Choosing N-representability conditions beyond P, Q and G: 6 electrons in 7 orbitals of the molecule C=BC with its C1–B–C3 angle at 180°

The molecule C₂H₅B (SMILES C=BC, with its heavy atoms numbered from the left), with its C1–B–C3 angle set to 180°. Its heavy atoms lie in the xy plane. Bond lengths in Å: C1–B 1.38; C1–H4 1.08. We keep 6 electrons in 7 localized RHF/6-31G* orbitals, and freeze the other 16. Filled in the mean field: 1 = σ(C1–B), 2 = σ(C1–H4), 3 = πz(C1–B). Empty: 4 = p(B), 5 = πz*(C1–B), 6 = σ*(C1–H4), 7 = σ*(C1–B).

H = Σ h_pq E_pq + ½ Σ (pq|rs)(E_pq E_rs − δ_qr E_ps), where E_pq = a_p†a_q + b_p†b_q, and a and b annihilate up and down electrons. Our bounds are for this finite model, defined by these rounded integrals, with h_pq = h_qp, (pq|rs) = (qp|rs) = (rs|pq) and all others zero. Repulsion integrals under 12 were replaced by their mean field. All energies are in millihartree.
h11 = −3161, h22 = −2865, h33 = −2408, h44 = −1872, h55 = −2038, h66 = −1997, h77 = −1916, h12 = −135, h16 = −60, h17 = −296, h24 = −68, h26 = −330, h27 = −48, h35 = −308, h46 = 55, h47 = −35, h67 = −80
(11|11) = 701, (11|22) = 407, (11|33) = 489, (11|44) = 443, (11|55) = 471, (11|66) = 420, (11|77) = 632, (22|22) = 677, (22|33) = 386, (22|44) = 277, (22|55) = 363, (22|66) = 638, (22|77) = 417, (33|33) = 437, (33|44) = 355, (33|55) = 422, (33|66) = 386, (33|77) = 471, (44|44) = 488, (44|55) = 397, (44|66) = 274, (44|77) = 441, (55|55) = 449, (55|66) = 364, (55|77) = 476, (66|66) = 652, (66|77) = 431, (77|77) = 619
(12|12) = 18, (13|13) = 69, (14|14) = 33, (15|15) = 24, (16|16) = 22, (17|17) = 124, (23|23) = 21, (24|24) = 17, (25|25) = 19, (26|26) = 155, (27|27) = 17, (35|35) = 113, (36|36) = 14, (37|37) = 28, (45|45) = 17, (47|47) = 38, (56|56) = 16, (57|57) = 40, (67|67) = 21
(11|17) = 48, (11|26) = 103, (11|27) = 24, (11|35) = 29, (11|46) = 14, (22|12) = 27, (22|16) = 30, (22|17) = 86, (22|24) = 68, (22|35) = 112, (22|47) = 15, (33|17) = 38, (33|26) = 78, (33|35) = 46, (33|46) = 12, (44|17) = −61, (44|24) = −27, (44|26) = 41, (44|27) = 19, (44|35) = −62, (55|26) = 77, (55|27) = 12, (55|46) = 14, (66|12) = 19, (66|16) = 22, (66|17) = 99, (66|24) = 62, (66|35) = 115, (77|17) = 52, (77|26) = 107, (77|27) = 17, (77|35) = 32, (77|46) = 19
(12|16) = 18, (12|47) = 15, (12|67) = 13, (13|23) = 14, (13|25) = 17, (13|56) = 13, (13|57) = 48, (14|47) = −33, (15|37) = 25, (16|47) = 14, (16|67) = 17, (17|24) = 25, (17|26) = 41, (17|35) = 89, (23|25) = 19, (23|36) = 15, (23|56) = 15, (24|35) = 27, (25|36) = 14, (25|56) = 15, (26|35) = 37, (26|46) = 25, (27|67) = 16, (36|56) = 14

How cheaply can we bound the energy E of the lowest singlet to within 2? The variational 2-RDM (two-electron reduced density matrix) lower bound, or bootstrap, is a semidefinite program. Its unknowns are the one- and two-body moments (expectation values), and it minimizes ⟨H⟩ under conditions that the true state meets. The moments that it finds, the minimizer, need not be those of any state. They can be taken real, and averaged over spin rotations and the changes of orbitals' signs that leave H unchanged. We start with the sum rules ⟨N⟩ = 6, ⟨E_pq N⟩ = 6⟨E_pq⟩ and ⟨S²⟩ = 0, and with ⟨O†O⟩ ≥ 0 for every O that removes two electrons (the P condition), adds two (Q) or moves one (G). At each step we try further conditions, going on to larger ones, up to a limit, if none gains much. We shortlist them by their results, and from that list keep the cheapest that meets the target, or else the cheapest that gains at least half as much as the best.

For orbital 1, say, α1 = a1†a1, β1 = b1†b1, α1′ = 1 − α1, n1 = E11, m1 = 2 − n1, S1 is its spin, and z1, s1 and d1 project on zero, single and double occupation. A configuration lists the number of electrons in each orbital. The upper bound comes from a truncated configuration-interaction (CI) trial state, here CISDT (up to three electrons moved from 2220000), at −10197.89. Its main configurations, with their weights rounded down, are 2220000 95.8%, 2200200 1.9%, 2020020 0.69%, 1210101 0.60%, 0220002 0.19%, 2111100 0.15%. We build several such states with the help of full CI, which is affordable here, and pick one with a small error. Full CI also guides the search, by showing how much is left to gain. Numbers are computed in floating point unless they are called proved. Proved bounds are rounded outwards. Unproved energies and gains can be off by 1 in their last digit, as we round them so that they add up. Working uses the printed numbers, an expectation value given without working uses the unrounded moments, and a 0 may be a small number rounded.

Step 1. P, Q and G give −10205.45, which leaves a gap of 7.56. We show a few of the moments, rounded, in units of 10⁻⁴. We mostly pick ones that differ a lot from the trial state's, or that a test below depends on.
moment | meaning | trial state | minimizer
m3 | holes in πz(C1–B) | 498 | 673
z1 | σ(C1–B) empty | 27 | 51
m1n7 | holes in σ(C1–B) times electrons in σ*(C1–B) | 151 | 220
n5n7 | electrons in πz*(C1–B) times electrons in σ*(C1–B) | 63 | 124
S1·S3 | spin correlation of σ(C1–B) and πz(C1–B) | −29 | −47
S3·S4 | spin correlation of πz(C1–B) and p(B) | −1 | −35
E51E73 | electrons from σ(C1–B) to πz*(C1–B) and from πz(C1–B) to σ*(C1–B) | 26 | −286
Against the trial state, the minimizer changes the terms of H that move no electrons by +12.4. Among the others, it saves most on moving two electrons from σ(C1–B) and πz(C1–B) to πz*(C1–B) and σ*(C1–B) (−3.9), then a pair from σ(C1–H4) to σ*(C1–H4) (−3.4), then a pair from πz(C1–B) to πz*(C1–B) (−2.7).
With K = n4 + n5 + n6 + n7 electrons excited, ⟨K(K − 1)⟩/⟨K⟩ would be 1 for double excitations alone. It is 1.00 in the trial state and 1.57 in the minimizer, whose excitations come in larger bunches.

Erdahl's T1 condition is ⟨O†O + OO†⟩ ≥ 0 for any sum O of products of three annihilators. The three-body terms cancel. T2 is like T1, but for products of a creator followed by two annihilators. The negative eigenvalues of the whole T1 matrix, over spin orbitals, add up to −1087 in those units, with most weight on products of the orbitals 256 (11%), 267 (8%), 134 (8%) and 236 (7%). Those of T2 add up to −5773, led by 3†26 (3%), 1†26 (2%), 2†23 (2%) and 2†25 (2%).

To find the numbered tests, we scan thousands of simple inequalities at the minimizer, and pick a few that it breaks, favouring short ones with a large estimated gain. For contrast, we sometimes add one that it meets.

(1) X = α1′ + β5 − α7 takes integer values, so X(X − 1) ≥ 0.
⟨½X(X − 1)⟩ = ⟨α7 + α1′β5 − α1′α7 − β5α7⟩ = 72 + 34 − 69 − 49 = −12, which is impossible. The trial state gives 4.3. Mixing in 12/16.3 ≈ 74% of the trial state would repair it, so alone it can close at most that much of the gap.

(2) W = 3 S1·S7 + 2 S1·S3 vanishes unless σ(C1–B) has an unpaired electron. If only orbital 7 has one too, W ≥ −9/4, and if only 3 has, W ≥ −3/2. If both have, W is 5/4 in the quartet and −5/4 ± ½√7 in the doublets. So, rounding down, W ≥ −(21/8) s1.
⟨(21/8) s1 + 3 S1·S7 + 2 S1·S3⟩ = (21/8)(67) + 3(−42) + 2(−47) ≈ −44, which is impossible. The trial state gives 15.7.

T2′ extends T2 by letting each of its two squares add its own single annihilators, on any of the same orbitals, to O. Braces limit O to some orbitals. Three sets in braces give the orbitals for each of O's three factors. Doublet or quartet limits O to that spin. We can ask that a few orbitals have a positive reduced density matrix, with only the electron numbers and spins that the other orbitals can complete. Its higher moments are new unknowns, shared with any other condition on those orbitals. Occupation probabilities are only the diagonal of a density matrix: each pattern of up and down electrons on the orbitals gets a nonnegative probability.
A condition's cost is its number of Lagrange multipliers: one for an equation or inequality, and r(r + 1)/2 for each spin block with r rows, which makes 3724 for P, Q and G. Its least eigenvalue is that of its matrix at the current minimizer, in the moments' units, with a row for each distinct product of operators. Its gain is the rise in the bound when we add it and solve again. A density matrix has a row for each allowed state. Higher moments are chosen to make the least eigenvalue as large as possible, even where kept conditions share them.
To search for good orbitals for a type of condition, we estimate the gains of many choices, solve with up to three of the most promising, and list the best. Other candidates may just take the orbitals of a numbered test. In all we solve with 32 conditions, and list 12. From a long list like this one we also drop some at random, but never the best of all.
condition | cost | least eigenvalue | gain
(1) alone | 1 | – | 0.07
occupation probabilities of {1,5,7} | 36 | −0.75 | 0.07
quartet T2 on {1,5,7} | 45 | −15 | 0.40
quartet T2 on {1,3,5,7}†{1,7}{5,7} | 78 | −15 | 0.70
(1) for every choice of orbitals | 105 | – | 0.07
density matrix of {2,4,6} | 105 | −1.6 | 0.64
density matrix of {1,3,7} | 105 | −0.68 | 0.57
T2 on {1,4,7}†{6}{2,4,6} | 141 | −18 | 0.39
quartet T2 on {1,3,5,7} | 300 | −16 | 0.95
T2′ on {2,4,6} | 606 | −17 | 0.49
T1 on {2,3,4,5,6} | 875 | −28 | 1.42
T2 on {1,2,6,7}†{1,6}{2,4,6} | 1200 | −25 | 0.91
We keep quartet T2 on {1,3,5,7}, and the gap falls to 6.61.

Step 2.
moment | meaning | trial state | minimizer
d6 | σ*(C1–H4) doubly occupied | 71 | 95
m3 | holes in πz(C1–B) | 498 | 636
m2n6 | holes in σ(C1–H4) times electrons in σ*(C1–H4) | 302 | 392
m3n6 | holes in πz(C1–B) times electrons in σ*(C1–H4) | 15 | 148
E62² | a pair from σ(C1–H4) to σ*(C1–H4) | −1629 | −1848
⟨K(K − 1)⟩/⟨K⟩ is 1.60, against 1.00 in the trial state.

The negative eigenvalues of T1 add up to −925, led by 236 (12%), 256 (9%), 267 (9%) and 134 (5%). Those of T2 add up to −4969, led by 5†26 (3%), 2†23 (3%), 1†26 (3%) and 2†25 (2%).

(3) This tests the amplitude for moving a pair from σ(C1–B) to σ(C1–H4) with the T1 operators u = a2b2a6, v = a1b1a6 and w = a3b3a6, writing (u,v) for ⟨u†v + vu†⟩.
(u,u) = ⟨α2β2α6 + α2′β2′α6′⟩ = ⟨α6 + α2′β2′ − α2′α6 − β2′α6⟩ = 101 + 96 − 100 − 96 = 1
(v,v) = ⟨α1β1α6 + α1′β1′α6′⟩ = ⟨α6 + α1′β1′ − α1′α6 − β1′α6⟩ = 101 + 46 − 26 − 26 = 95
(w,w) = ⟨α3β3α6 + α3′β3′α6′⟩ = ⟨α6 + α3′β3′ − α3′α6 − β3′α6⟩ = 101 + 260 − 35 − 39 = 287
(u,v) = ⟨a2†b2†b1a1⟩ = 34
(u,w) = ⟨a3†b3†b2a2⟩ = 28
(v,w) = ⟨a3†b3†b1a1⟩ = 12
For O = 14u − 4v − w, (O,O) = 196(1) + 16(95) + 287 − 112(34) − 28(28) + 8(12) = −2493, which is impossible. The trial state gives 1111.

(4) This tests the amplitude for moving two electrons from σ(C1–H4) and πz*(C1–B) to πz(C1–B) and σ*(C1–H4) with the T2 operators u = b6†a2a6, v = b5†a3a6 and w = b6†a3a5.
(u,u) = ⟨α2α6β6′ + α2′α6′β6⟩ = ⟨α6 − α2′α6 + α2′β6 − α6β6⟩ = 101 − 100 + 96 − 95 = 2
(v,v) = ⟨α3β5′α6 + α3′β5α6′⟩ = ⟨α6 + α3′β5 − α3′α6 − β5α6⟩ = 101 + 253 − 35 − 36 = 283
(w,w) = ⟨α3α5β6′ + α3′α5′β6⟩ = ⟨α5 − α3′α5 + α3′β6 − α5β6⟩ = 296 − 288 + 39 − 36 = 11
(u,v) = ⟨−a3†b6†b5a2⟩ = 60
(u,w) = ⟨a2†a6†a5a3⟩ = −2
(v,w) = ⟨−a6†b6†b5a5⟩ = −27
For O = 5u − v − w, (O,O) = 25(2) + 283 + 11 − 10(60) − 10(−2) + 2(−27) = −290, which is impossible. The trial state gives 73.

We solve with 19 conditions, and list 10.
condition | cost | least eigenvalue | gain
occupation probabilities of {2,4,6} | 36 | 0.01 | 0.00
T1 on {6}{1,2,3}{1,2,3} | 51 | −11 | 0.21
T2 on {5,6}†{2,3}{5,6} | 172 | −14 | 0.24
quartet T2 on {2,3,5,6} | 300 | −14 | 0.45
density matrices of all pairs | 315 | −2.1 | 0.03
quartet T1 | 630 | −12 | 0.72
quartet T2 on {2,3,5,6}†{2,4,5,6}{3,4,5,6} | 820 | −18 | 1.07
density matrix of {1,2,3,6} | 902 | −0.76 | 0.86
density matrix of {2,3,5,6} | 902 | −0.68 | 0.99
T1 on {2,3}{1,2,4,6}{3,4,5,6} | 1126 | −28 | 1.11
We keep quartet T1, and the gap falls to 5.89.

Step 3. The unit is now 10⁻⁵.
moment | meaning | trial state | minimizer
m3 | holes in πz(C1–B) | 4976 | 6185
z1 | σ(C1–B) empty | 269 | 430
m3n6 | holes in πz(C1–B) times electrons in σ*(C1–H4) | 154 | 1230
S1·S5 | spin correlation of σ(C1–B) and πz*(C1–B) | 152 | 225
E53² | a pair from πz(C1–B) to πz*(C1–B) | −27410 | −30067
⟨K(K − 1)⟩/⟨K⟩ is 1.51, against 1.00 in the trial state.

The negative eigenvalues of T1 add up to −6033, led by 236 (11%), 256 (7%), 126 (6%) and 235 (5%). Those of T2 add up to −38976, led by 5†26 (3%), 6†26 (3%), 3†35 (2%) and 6†24 (2%).

(5) The spin of πz*(C1–B) can couple to σ(C1–B) only while that holds one electron, and S1·S5 is −¾ in a singlet and ¼ in a triplet. So S1·S5 ≤ ¼ s1.
⟨¼ s1 − S1·S5⟩ = ¼(806) − 225 = −23.5, which is impossible. The trial state gives 34. So alone it can close at most 23.5/57.5 ≈ 41% of the gap.

(6) An orbital that is empty or doubly occupied acts as a spin ½ (Anderson's pseudospin), which adding a pair flips. W = ¼[(n1 − 1)(n2 − 1) + (E12² + E21²)] is a product of the pseudospins of σ(C1–B) and σ(C1–H4). It is ¼ or −¾ if neither is singly occupied, and otherwise 0. So W ≤ ¼(1 − s1).
⟨¼(1 − s1) − W⟩ = ⟨¼ m2 + ½ z1 − ¼ m1m2 − ½ E21²⟩ = ¼(2352) + ½(430) − ¼(1031) − ½(715) ≈ 188, so it holds. The trial state gives 455.

We solve with 24 conditions, and list 12.
condition | cost | least eigenvalue | gain
(5) alone | 1 | – | 0.01
density matrix of {1,5} | 15 | −12 | 0.01
density matrix of {1,2} | 15 | 38 | 0.00
occupation probabilities of {1,2,6} | 36 | 0.24 | 0.00
density matrix of {1,2,6} | 105 | −9.8 | 0.32
quartet T2 on {3,4,5,6}†{2,5,6}{3,5,6} | 300 | −151 | 0.44
density matrices of all pairs | 315 | −18 | 0.02
T1 on {2,3,6}{2,3,6}{4,5,6} | 328 | −262 | 0.62
T2 on {2,4,6} | 423 | −75 | 0.07
quartet T2 on {2,3,5,6,7}†{3,4,5,6}{2,4,5,6,7} | 2485 | −183 | 1.24
T1 on {2,3,5,6}{2,3,5,6}{1,3,4,5,6,7} | 2599 | −314 | 1.05
T1 on {1,2,3,4,5,6} | 2695 | −301 | 1.41
We keep quartet T2 on {2,3,5,6,7}†{3,4,5,6}{2,4,5,6,7}, and the gap falls to 4.65.

Step 4. The unit is now 10⁻⁴.
moment | meaning | trial state | minimizer
m3 | holes in πz(C1–B) | 498 | 597
n5 | electrons in πz*(C1–B) | 496 | 580
m1n7 | holes in σ(C1–B) times electrons in σ*(C1–B) | 151 | 202
E41² | a pair from σ(C1–B) to p(B) | −433 | −725
E53² | a pair from πz(C1–B) to πz*(C1–B) | −2741 | −2960
Against the trial state, the minimizer changes the terms of H that move no electrons by +9.6. Among the others, it saves most on moving a pair from πz(C1–B) to πz*(C1–B) (−2.5), then two electrons from σ(C1–B) and πz(C1–B) to πz*(C1–B) and σ*(C1–B) (−1.9), then a pair from σ(C1–H4) to σ*(C1–H4) (−1.7).
⟨K(K − 1)⟩/⟨K⟩ is 1.38, against 1.00 in the trial state.

The negative eigenvalues of T1 add up to −361, led by 117 (6%), 236 (6%), 256 (6%) and 226 (5%). Those of T2 add up to −2313, led by 1†26 (3%), 5†35 (2%), 2†15 (2%) and 6†26 (2%).

(7) This tests the amplitude for moving a pair from σ(C1–B) to p(B) with the T1 operators u = a1b1a7, v = a1b3a5, w = a2b2a7 and x = a4b4a7.
(u,u) = ⟨α1β1α7 + α1′β1′α7′⟩ = ⟨α7 + α1′β1′ − α1′α7 − β1′α7⟩ = 68 + 43 − 64 − 37 = 10
(v,v) = ⟨α1β3α5 + α1′β3′α5′⟩ = ⟨α5 + α1′β3′ − α1′α5 − β3′α5⟩ = 290 + 42 − 22 − 247 = 63
(w,w) = ⟨α2β2α7 + α2′β2′α7′⟩ = ⟨α7 + α2′β2′ − α2′α7 − β2′α7⟩ = 68 + 86 − 14 − 15 = 125
(x,x) = ⟨α4β4α7 + α4′β4′α7′⟩ = ⟨1 − α4 − β4 − α7 + α4β4 + α4α7 + β4α7⟩ = 10000 − 40 − 40 − 68 + 20 + 10 + 8 = 9890
(u,v) = ⟨a7†b1†b3a5⟩ = −14
(u,w) = ⟨a2†b2†b1a1⟩ = 32
(u,x) = ⟨a4†b4†b1a1⟩ = −362
(v,w) = 0
(v,x) = 0
(w,x) = ⟨a4†b4†b2a2⟩ = −168
For O = 20u + 4v − 4w + x, (O,O) = 400(10) + 16(63) + 16(125) + 9890 + 160(−14) − 160(32) + 40(−362) − 32(0) + 8(0) − 8(−168) = −3598, which is impossible. The trial state gives 5014.

We solve with 13 conditions, and list 8.
condition | cost | least eigenvalue | gain
(7) with any coefficients | 10 | −10 | 0.32
T2 on {2,4,6} | 423 | −4.3 | 0.02
T1 on {5,7}{1,2,4}{1,2,3,4} | 543 | −11 | 0.37
T1 on {1,2,3,4,5,6} | 2695 | −12 | 0.41
T2 on {1,2,4,6,7}†{1,2,6}{2,4,6} | 2950 | −16 | 0.38
all of T1 | 6958 | −19 | 1.58
T2 on {1,3,5,7}†{1,2,3}{1,2,3,5,6,7} | 7062 | −13 | 0.29
T2′ on {1,2,4,6,7}†{1,2,7}{1,2,4,6} | 7140 | −24 | 0.82
We keep all of T1, and the gap falls to 3.07.

Step 5.
moment | meaning | trial state | minimizer
m3 | holes in πz(C1–B) | 498 | 579
n5 | electrons in πz*(C1–B) | 496 | 558
m3n5 | holes in πz(C1–B) times electrons in πz*(C1–B) | 885 | 1012
E53² | a pair from πz(C1–B) to πz*(C1–B) | −2741 | −2918
E71E53 | electrons from σ(C1–B) to σ*(C1–B) and from πz(C1–B) to πz*(C1–B) | −1329 | −1415
⟨K(K − 1)⟩/⟨K⟩ is 1.22, against 1.00 in the trial state.

The negative eigenvalues of T2 add up to −467, led by 5†35 (6%), 5†37 (4%), 3†15 (3%) and 2†23 (3%).

We solve with 13 conditions, and list 9.
condition | cost | least eigenvalue | gain
density matrices of all pairs | 315 | 0.43 | 0.00
density matrices of {1,2,3,7} and {1,3,5,7} | 1804 | −0.09 | 0.25
quartet T2 on {1,2,3,5,6,7}†{1,3,5,7}{2,3,5,7} | 1830 | −1.8 | 0.12
T2 on {1,3,5,7} | 2380 | −2.0 | 0.02
T2′ on {1,2,4,6,7}†{1,2,7}{1,2,4,6} | 7140 | −2.8 | 0.04
quartet T2 | 10878 | −4.4 | 0.43
T2 on {1,2,3,4,6,7}†{3,5,7}{1,2,3,4,5,7} | 15831 | −6.8 | 0.30
T2′ on {1,2,3,4,5,6} | 30201 | −13 | 0.36
T2 on {1,2,3,4,5,6,7}†{1,2,3,5}{1,2,3,4,5,6,7} | 47341 | −12 | 0.84
The last addition has cut the gain of T2′ on {1,2,4,6,7}†{1,2,7}{1,2,4,6} from 0.82 to 0.04. We keep quartet T2, and the gap falls to 2.64.

In one more step we solve with 2 conditions, but the one that we would keep narrows the gap by only 1%. We stop without it.

These five additions cost 21251, and fall short of the target. Leaving out each addition in turn would lose 0.00, 0.00, 0.00, 0.46 and 0.43. For comparison, P, Q and G would leave 3.41 with all of T1 at a cost of 6958, or 1.66 with all of T2′ at a cost of 74781.

For the conditions that we kept, the Lagrange multipliers write H as a constant plus terms with nonnegative expectation values (a sum-of-squares certificate, too long to print). Rounding them and the trial state, checking in exact arithmetic and rounding the result outwards proves −10200.53 ≤ E ≤ −10197.89.
Evaluating the certificate in the trial state shows where the remaining gap is, rounded so as to add up: 0.22 in P, 0.13 in Q, 1.66 in G, 0.02 in quartet T1, 0.27 in all of T1 and 0.34 in quartet T2. The other conditions have under 0.01 each. Full CI gives −10199.42, so 1.53 of the gap is the trial state's own error.